Bazley's bounds for two electrons in a three-dimensional trap, with screened Coulomb repulsion

Two electrons in ℝ³ have H = ½(p₁² + p₂² + r₁² + r₂²) + V in oscillator units, with V = 8/(0.25r + r³) at distance r. E is the lowest level with relative angular momentum 2 (a singlet) and an unexcited centre of mass.

Bounds are rounded outwards (lower ones down, upper ones up). Gaps and other percentages come from the printed numbers.

Write the state as f(r) times the free r² exp(−r²/4). On f, H = 5 + K + V, and means ⟨…⟩ have the weight r⁶ exp(−r²/2). Here Krᵏ = k rᵏ − k(k + 5) rᵏ⁻², so Kr² = −14 + 2r² and Kr⁴ = −36r² + 4r⁴. ⟨Krᵏ⟩ = 0 and ⟨r⟩ = μ = (16/5)√(2/π) ≈ 2.553231 give ⟨r²⟩ = 7, ⟨r³⟩ = 8μ, ⟨r⁴⟩ = 63, ⟨r⁵⟩ = 80μ, ⟨r⁶⟩ = 693, ⟨r⁷⟩ = 960μ, ⟨r⁸⟩ = 9009, ⟨r⁹⟩ = 13440μ and ⟨r¹¹⟩ = 215040μ.

K has eigenfunctions f₀ = 1, f₁ = 1 − (1/7)r² and f₂ = 1 − (2/7)r² + (1/63)r⁴, at 0, 2 and 4, and ⟨f₁²⟩ = ⟨1 − (2/7)r² + (1/49)r⁴⟩ = 1 − 2 + 9/7 = 2/7 and ⟨f₂²⟩ = ⟨1 − (4/7)r² + (50/441)r⁴ − (4/441)r⁶ + (1/3969)r⁸⟩ = 1 − 4 + 50/7 − 44/7 + 143/63 = 8/63. If P projects on the first n, Schwarz's inequality gives Bazley's V ≥ P(PV⁻¹P)⁻¹P. K plus this smaller operator is an n × n matrix with all other levels untouched, so its levels are lower bounds. V⁻¹ = (0.25r + r³)/8 needs
⟨f₀|0.25r + r³|f₀⟩ = ⟨(1/4)r + r³⟩ = (1/4)μ + 8μ = (33/4)μ
⟨f₀|0.25r + r³|f₁⟩ = ⟨(1/4)r + (27/28)r³ − (1/7)r⁵⟩ = (1/4)μ + (54/7)μ − (80/7)μ = −(97/28)μ
⟨f₁|0.25r + r³|f₁⟩ = ⟨(1/4)r + (13/14)r³ − (55/196)r⁵ + (1/49)r⁷⟩ = (1/4)μ + (52/7)μ − (1100/49)μ + (960/49)μ = (135/28)μ
⟨f₀|0.25r + r³|f₂⟩ = ⟨(1/4)r + (13/14)r³ − (71/252)r⁵ + (1/63)r⁷⟩ = (1/4)μ + (52/7)μ − (1420/63)μ + (320/21)μ = (95/252)μ
⟨f₁|0.25r + r³|f₂⟩ = ⟨(1/4)r + (25/28)r³ − (731/1764)r⁵ + (11/196)r⁷ − (1/441)r⁹⟩ = (1/4)μ + (50/7)μ − (14620/441)μ + (2640/49)μ − (640/21)μ = −(4159/1764)μ
⟨f₂|0.25r + r³|f₂⟩ = ⟨(1/4)r + (6/7)r³ − (479/882)r⁵ + (1/9)r⁷ − (143/15876)r⁹ + (1/3969)r¹¹⟩ = (18251/5292)μ.
Normalized, V⁻¹ ≈ [[2.633, −2.068, 0.3376], [−2.068, 5.386, −3.950], [0.3376, −3.950, 8.668]], which is inverted before rounding.
n = 1 gives the level 8/((33/4)μ) ≈ 0.380 < 2, so E − 5 ≥ 0.379.
For n = 2, inverting and adding K gives [[0.544, 0.209], [0.209, 2.266]], with lowest eigenvalue 1.405 − √(0.861² + 0.209²) ≈ 0.519 < 4, so E − 5 ≥ 0.518.
For n = 3, inverting and adding K gives [[0.626, 0.334, 0.128], [0.334, 2.457, 0.195], [0.128, 0.195, 4.199]], with lowest eigenvalue 0.565 < 6, so E − 5 ≥ 0.564.

Rayleigh–Ritz in the same functions gives upper bounds. Here are the bounds on E − 5, with gaps relative to V's shift of this level, about 0.597.
n | lower | upper | gap
1 | 0.379 | 0.770 | 65%
2 | 0.518 | 0.621 | 17%
4 | 0.581 | 0.601 | 3.4%
8 | 0.5955 | 0.5976 | 0.35%
16 | 0.59720 | 0.59732 | 0.020%
32 | 0.5973023 | 0.5973051 | 0.00047%
The last step divides the gap by 0.020/0.00047 ≈ 43 ≈ 2^5.4, and 92% of the rest is the lower bound's, measured from the middle of the final enclosure. Even functions miss the cusp f′(0)/f(0) = 16/3. Inner projections and Rayleigh–Ritz on 12 powers of r, odd ones included (80 ms), give 0.597304850 ≤ E − 5 ≤ 0.597304880. Altogether 5.597304850 ≤ E ≤ 5.597304880.